Weighted clusters for the spin-3/2 Heisenberg model on the pyrochlore lattice

Spins 3/2 sit on the infinite pyrochlore lattice (corner-sharing tetrahedra). Its 3D cell has four sites (A1 to A4), and A2(0,0,−1) is A2 shifted by (0,0,−1) cells. Each cell's twelve bonds are equivalent, with J = 1: A1–A2, A1–A2(0,0,−1), A1–A3, A1–A3(1,0,0), A1–A4, A1–A4(0,1,0), A2–A3, A2–A3(1,0,1), A2–A4, A2–A4(0,1,1), A3–A4, A3–A4(−1,1,0).
H = Σ J Sᵢ·Sⱼ counts each bond once, with ħ = 1. Bound the ground-state energy per site, e.

Bounds are rounded outwards (lower ones down, upper ones up), and a tiny safety margin can shift even round values. Gaps and percentages come from the printed numbers.

Let c be the mean of ⟨S·S⟩ over the bonds. Then e = 3c. Adding angular momenta shows 6c ≥ −15/2 on a tetrahedron (A1, A2, A3, A4). Multiplying by 0.5 gives e ≥ −3.7500.

Any state bounds e from above. These repeat a unit along the given cell vectors, perhaps with commuting or disjoint gates on top, so that interval arithmetic can evaluate them on the infinite lattice.
optimized unit | repeated by | e ≤
four unentangled spins | (1,0,0) (0,1,0) (0,0,1) | −2.25 + 10⁻⁶
four spins with 12 commuting gates exp(−iθSᶻSᶻ), one a bond, in local axes | (1,0,0) (0,1,0) (0,0,1) | −2.7716
two 8-site clusters | (1,1,1) (1,−1,1) (1,−1,−1) | −2.6384
two 8-site clusters joined by eight 2-site gates | (1,1,1) (1,−1,1) (1,−1,−1) | −2.8572

For Anderson's cluster bound, spread one cell's total coupling, 12 for c, over the matching terms in a cluster, to make an operator W. Averaged over its symmetry copies, ⟨W⟩ = 4e in the ground state, so e ≥ λ/4 for its lowest eigenvalue λ. The weights can be tuned, and other terms added with weights that cancel over equivalent places, since neither changes that average. These are five of 17 clusters tried with tuned weights, each the best trade-off of bound and simplicity in its size range, except IV, picked as a weaker contrast:
I, a tetrahedron: A1, A2, A3, A4
II, A1 with four of its six neighbours: A1, A2(0,0,−1), A3(1,0,0), A4(0,1,0), A2
III, A1 with five of its six neighbours: A1, A2(0,0,−1), A3(1,0,0), A4(0,1,0), A3, A4
IV, a hexagon: A1, A2, A3(1,0,1), A1(1,0,1), A2(1,0,0), A3(1,0,0)
V, A1 with its six neighbours: A1, A2, A3, A4, A2(0,0,−1), A3(1,0,0), A4(0,1,0)

The table has certified lower bounds on e, with the number of free weights in brackets. The gap is from a row's best bound to the best trial state's energy, relative to that energy's magnitude, 2.8572.
cluster | sites | bonds | equal weights | tuned weights | added pair terms | added four-site terms | gap | seconds
I | 4 | 6 | −3.7501 | none free | none free | none free | 31% | <0.1
II | 5 | 7 | −4.1786 | −3.7005 (4) | −3.7005 (8) | −3.7005 (9) | 30% | 0.2
III | 6 | 9 | −3.9167 | −3.5945 (5) | −3.5831 (12) | −3.5830 (23) | 25% | 0.8
IV | 6 | 6 | −8.6965 | none free | none free | none free | 204% | <0.1
V | 7 | 12 | −3.3751 | −3.2813 (1) | −3.2813 (2) | not run | 15% | 1
On V, tuned weights close 18% of the gap from −3.3751 and added pair terms none. The 5 sites of II beat the 6 of IV by 4.996.

Number the sites of V from 1 to 7. Each row's terms share its weight evenly.
for | terms | equal weight | mean in a ground state of that W | tuned weight
c | 1–2, 1–3, 1–4, 1–5, 1–6, 1–7 | 6 | −0.845 | 7.5
c | 2–3, 2–4, 3–4, 5–6, 5–7, 6–7 | 6 | −1.405 | 4.5
Equal weights let c be −1.405 on 2–3 but −0.845 on the equivalent 1–2. Tuning gives these two terms the weights 0.75 and 1.3, and both means become −1.094 in a mixture of the tuned W's lowest states. For total Sᶻ = 3/2, 5/2, 7/2, 9/2, 11/2, W's lowest levels are −13.1250, −13.1250, −13.1250, −12.3750, −11.6250, and no other sector goes below the least of them. With these rounded weights, interval Cholesky factorization proves W ≥ −13.1251, so e ≥ −3.2813.

So −3.2813 ≤ e ≤ −2.8572, which is 0.6072 to 1.0313 below the unentangled state's −2.25.